Kambe's coupling scheme for a Heisenberg magnet on a triangle with a tail

Site i has spin sᵢ and spin vector Sᵢ (ħ = 1). Find the lowest eigenvalue E₀, and the fields h at which the magnetization jumps when −hΣᵢ Sᵢᶻ is added, for
  (a) H = S₁·S₂ + S₁·S₃ + S₁·S₄ + 5S₃·S₄, with spin 5/2 on sites 1, 3 and 4; 1/2 on site 2
  (b) H = 3S₁·S₂ + 3S₁·S₃ + 3S₁·S₄ + 2S₃·S₄, with all spins 1/2
  (c) H = 3S₁·S₂ + 3S₁·S₃ + 3S₁·S₄ + 4S₃·S₄, with all spins 1/2
  (d) H = S₁·S₂ + S₁·S₃ + S₁·S₄ + 4S₃·S₄, with all spins 1/2

(a) Let A = S₃ + S₄, B = S₂ + A, S = S₁ + B. Then
  H = 5S₃·S₄ + S₁·B = (5/2)A² − (1/2)B² + (1/2)S² − 385/8.
These squares commute, a group of spin p has the square p(p + 1), and only the triangle rule ties their spins. For each spin of each group, keep the least sum of the terms within it, with the spins of its two parts that reach it:
  For A, spin 0 gives 0; 1 gives 5; 2 gives 15; 3 gives 30; 4 gives 50; 5 gives 75
  For B, spin 1/2 from (1/2, 0) gives −3/8; 3/2 from (1/2, 1) gives 5 − 15/8 = 25/8; 5/2 from (1/2, 2) gives 15 − 35/8 = 85/8; 7/2 from (1/2, 3) gives 30 − 63/8 = 177/8; 9/2 from (1/2, 4) gives 50 − 99/8 = 301/8; 11/2 from (1/2, 5) gives 75 − 143/8 = 457/8
  For S, spin 0 from (5/2, 5/2) gives 85/8; 1 from (5/2, 3/2) gives 25/8 + 1 = 33/8; 2 from (5/2, 1/2) gives −3/8 + 3 = 21/8; 3 from (5/2, 1/2) gives −3/8 + 6 = 45/8; 4 from (5/2, 3/2) gives 25/8 + 10 = 105/8; 5 from (5/2, 5/2) gives 85/8 + 15 = 205/8; 6 from (5/2, 7/2) gives 177/8 + 21 = 345/8; 7 from (5/2, 9/2) gives 301/8 + 28 = 525/8; 8 from (5/2, 11/2) gives 457/8 + 36 = 745/8

So E₀ = 21/8 − 385/8 = −91/2, at total spin 2. Minimizing each square separately would give −66, 45% too low. The slopes of the lower convex hull of the last line are the fields: the magnetization jumps to 3 at h = 3, to 4 at h = 15/2, to 5 at h = 25/2, to 6 at h = 35/2, to 7 at h = 45/2 and to 8 at h = 55/2.

(b) With the same groups,
  H = 2S₃·S₄ + 3S₁·B = A² − (3/2)B² + (3/2)S² − 21/8.
The least partial sums are
  For A, spin 0 gives 0; 1 gives 2
  For B, spin 1/2 from (1/2, 0) gives −9/8; 3/2 from (1/2, 1) gives 2 − 45/8 = −29/8
  For S, spin 0 from (1/2, 1/2) gives −9/8; 1 from (1/2, 3/2) gives −29/8 + 3 = −5/8; 2 from (1/2, 3/2) gives −29/8 + 9 = 43/8

So E₀ = −9/8 − 21/8 = −15/4, at total spin 0. Minimizing each square separately would give −33/4, 120% too low. The magnetization jumps to 1 at h = 1/2 and to 2 at h = 6.

(c) With the same groups,
  H = 4S₃·S₄ + 3S₁·B = 2A² − (3/2)B² + (3/2)S² − 33/8.
The least partial sums are
  For A, spin 0 gives 0; 1 gives 4
  For B, spin 1/2 from (1/2, 0) gives −9/8; 3/2 from (1/2, 1) gives 4 − 45/8 = −13/8
  For S, spin 0 from (1/2, 1/2) gives −9/8; 1 from (1/2, 3/2) gives −13/8 + 3 = 11/8; 2 from (1/2, 3/2) gives −13/8 + 9 = 59/8

So E₀ = −9/8 − 33/8 = −21/4, at total spin 0. Minimizing each square separately would give −39/4, 86% too low. The magnetization jumps to 1 at h = 5/2 and to 2 at h = 6.

(d) With the same groups,
  H = 4S₃·S₄ + S₁·B = 2A² − (1/2)B² + (1/2)S² − 27/8.
The least partial sums are
  For A, spin 0 gives 0; 1 gives 4
  For B, spin 1/2 from (1/2, 0) gives −3/8; 3/2 from (1/2, 1) gives 4 − 15/8 = 17/8
  For S, spin 0 from (1/2, 1/2) gives −3/8; 1 from (1/2, 1/2) gives −3/8 + 1 = 5/8; 2 from (1/2, 3/2) gives 17/8 + 3 = 41/8

So E₀ = −3/8 − 27/8 = −15/4, at total spin 0. Minimizing each square separately would give −21/4, 40% too low. The magnetization jumps to 1 at h = 1 and to 2 at h = 9/2.